Gap at charge neutrality of a Dirac cone in a hexagonal superlattice with plane group p6

In the infinite plane, H = σ·p + U + mσz with p = −i∇ and

U = −0.3 C₁
m = 0.3 + 0.3 C₂ − 0.2 C₃
C₁ = cos x + cos y + cos(x − y)
C₂ = cos(2x − y) + cos(x − 2y) + cos(x + y)
C₃ = cos(3x − y) + cos(2x − 3y) + cos(x + 2y)

The coordinates are the phases of the reciprocal basis vectors b₁ and b₂, the second anticlockwise of the first, and energies are in units of ħ|b₁| times the cone's velocity. Reciprocal vectors G = (h, j) have integer entries, and |G|² = h² + hj + j². Number the bands in order as …, −1, 1, …, continuing from the bare cones. Bound Δ = min E₁(k) − max E₋₁(k).

Bounds, including those on ‖W‖ and |k| below, are rounded outwards (lower ones down, upper ones up). Percentages and bounds on Δ come from the printed numbers.

Subdivision bounds the two entries of W = U + mσz: −0.51 ≤ 0.3 − 0.3 C₁ + 0.3 C₂ − 0.2 C₃ ≤ 1.96 and −1.52 ≤ −0.3 − 0.3 C₁ − 0.3 C₂ + 0.2 C₃ ≤ 0.64. So ‖W‖ ≤ 1.96.

H has no lowest level, so a truncated matrix A gives no bound by itself. In the window |E| < 0.53, and for |k| ≤ 0.578, an omitted wave keeps a margin d = |G| − 0.578 − 1.96 − 0.53. If every d is positive, the omitted block of H − E has an inverse between ±1/d, even while W is being switched on. So by the Schur complement, with N states kept, bands −1 and 1 lie between levels N/2 and N/2 + 1 of A − R and the same levels of A + R, where R = Σ W|p⟩⟨p|W/d over the omitted states. A bound counts only if it falls inside the window. Where a coarse search puts the edges:

states | least d | E₋₁ at Γ, in A | certified | E₁ at Γ, in A | certified
14 | (√3 − 0.578) − 2.49 ≈ −1.34 | −0.2690 | no bound | 0.2309 | no bound
38 | (√7 − 0.578) − 2.49 ≈ −0.42 | −0.2624 | no bound | 0.2505 | no bound
86 | (√13 − 0.578) − 2.49 ≈ 0.54 | −0.2619 | [−0.2660, −0.2578] | 0.2453 | [0.2418, 0.2488]
170 | (√25 − 0.578) − 2.49 ≈ 1.93 | −0.26227 | [−0.26233, −0.26220] | 0.24558 | [0.24550, 0.24565]

In A, E₋₁ is too low with 14 or 38 states and too high with 86 states, and E₁ is too low with 14 or 86 states and too high with 38 states. The lattice's symmetries, with the spin turned to match, leave 1/6 of the zone, a triangle with corners Γ = (0, 0), K′ = (2/3, −1/3) and K = (1/3, 1/3).

k | bare cones | E₋₁ | E₁
Γ | 0, 0 | [−0.263, −0.262] | [0.245, 0.246]
(1/2, 0) | −0.50, 0.50 | [−0.455, −0.454] | [0.456, 0.457]
K′ | −0.58, 0.58 | [−0.442, −0.441] | [0.460, 0.461]

A is affine in k. On a triangle, the top Ritz value of A + R in the centre's states up to band −1 is convex, and so greatest at a corner. Six triangles give E₋₁ ≤ −0.256:

corners | top Ritz value there
Γ, (1/12, −1/24), (1/12, 1/12) | −0.256, −0.265, −0.278
(1/12, −1/24), (1/6, −1/12), (1/12, 1/12) | −0.265, −0.283, −0.278
(1/12, 1/12), (1/6, −1/12), (1/6, 1/6) | −0.286, −0.267, −0.338
(1/6, −1/12), (1/3, −1/6), (1/6, 1/6) | −0.278, −0.336, −0.319
(1/6, 1/6), (1/3, −1/6), K | −0.345, −0.289, −0.401
(1/3, −1/6), K′, K | −0.326, −0.395, −0.357

For E₁, add to A − R a large multiple of the projector on the centre's states up to band −1. By its rank, the least eigenvalue is still at most the level that bounds E₁. That is concave, and so least at a corner. Six triangles give E₁ ≥ 0.239:

corners | least eigenvalue there
Γ, (1/12, −1/24), (1/12, 1/12) | 0.239, 0.249, 0.262
(1/12, −1/24), (1/6, −1/12), (1/12, 1/12) | 0.249, 0.267, 0.262
(1/12, 1/12), (1/6, −1/12), (1/6, 1/6) | 0.269, 0.251, 0.323
(1/6, −1/12), (1/3, −1/6), (1/6, 1/6) | 0.262, 0.321, 0.304
(1/6, 1/6), (1/3, −1/6), K | 0.331, 0.275, 0.420
(1/3, −1/6), K′, K | 0.312, 0.415, 0.375

Conversely, E₋₁ ≥ −0.26233 at Γ and E₁ ≤ 0.24565 there too, so Δ ≤ 0.50798. The slack is the distance to that, as a share of its size. Now bisect the worst cell repeatedly, each half keeping its parent's bound if that is better.

triangles | max E₋₁ ≤ | min E₁ ≥ | Δ ≥ | slack | time
6 + 6 | −0.256 | 0.239 | 0.495 | 2.6% | 0.9 s
24 + 24 | −0.26220 | 0.24550 | 0.50770 | 0.055% | 3.7 s

So 0.50770 ≤ Δ ≤ 0.50798. Discarding the cells whose bounds rule them out puts the maximum within 0.037 of Γ and the minimum within 0.037 of Γ, up to symmetry.